Temple and Schur bounds for Cr₃ as a triangle

All 3 sites are Cr³⁺ (s = 3/2). H = Σ J Sᵢ·Sⱼ over 3 bonds (model values, cm⁻¹):
J = 7 on 1–2
J = 6 on 1–3
J = 4 on 2–3
Bound E(S), the lowest energy of total spin S, and find the ground state's spin.

Bounds are rounded outwards (lower ones down, upper ones up), and the terms of Schur's sum are rounded up. Errors and differences come from the printed numbers.

With S(…) summing spins, H is H₀ = 4 S₂·S₃ + 6 S₁·S(2,3) plus V = S₁·S₂. If S(2,3) has spin a, H₀ has Kambe's levels ε = −a(a+1) + 3 S(S+1) − 26.25. Also S₁·S₂ ≥ −(3/2)×(3/2 + 1) = −3.75.

By Weyl, a sector's nth level is at least its nth ε − 3.75; ρ is this bound for n = 2. Its first Kambe state has ⟨H⟩ = η ≥ E, where each bond of V adds J × projection factors × the dot product of the groups it joins. V's squared elements w to other states follow from 6j symbols, and only nonzero ones are listed. Temple gives E ≥ η − Σw/(ρ − η) if η < ρ. The Schur complement gives E ≥ L if L < ρ and Σ w/(ε − 3.75 − L) ≤ η − L.

S = 3/2, 4 multiplets: a = 3 at ε = −27, 2 at −21, 1 at −17, 0 at −15.
  η = −27 + 1×(1/2)×(−6) = −30, and ρ = −24.75.
  To a = 2 at −21: w = 63/80 = 0.7875
  Temple: E ≥ −30 − 0.7875/5.25 ≥ −30.150.
  Schur: L = −30.146 works, as 0.7875/5.396 ≤ 0.146 ≤ 0.146.

S = 1/2, 2 multiplets: a = 2 at ε = −30, 1 at −26.
  η = −30 + 1×(1/2)×(−9/2) = −32.25, and ρ = −29.75.
  To a = 1 at −26: w = 3/4 = 0.75
  Temple: E ≥ −32.25 − 0.75/2.5 ≥ −32.550.
  Schur: L = −32.521 works, as 0.75/2.771 ≤ 0.2707 ≤ 0.271.

Diagonalization certifies −30.106260 ≤ E(3/2) ≤ −30.106259. Errors from that upper end, relative to η − E ≈ −30 + 30.106259 = 0.106259, with Schur and Ritz keeping the lowest Kambe states exactly:
  Weyl: ≥ −30.75 (606%)
  Temple: ≥ −30.150 (41%)
  1 state: ≥ −30.146 (37%), ≤ −30 (100%)
  2 states: ≥ −30.10714 (0.83%), ≤ −30.1035 (2.6%)
  3 states: ≥ −30.106284 (0.024%), ≤ −30.106192 (0.063%)
Second-order perturbation theory, −30 − 0.7875/6 ≈ −30.131, is too low by 23% of η − E.

For other spins Weyl gives E(5/2) ≥ −15.75 from a = 3, E(7/2) ≥ 5.25 from a = 3, E(9/2) ≥ 32.25 from a = 3. So S = 1/2 is lowest, by between −30.10626 + 32.25 = 2.14374 and −30.106259 + 32.521 = 2.414741 cm⁻¹.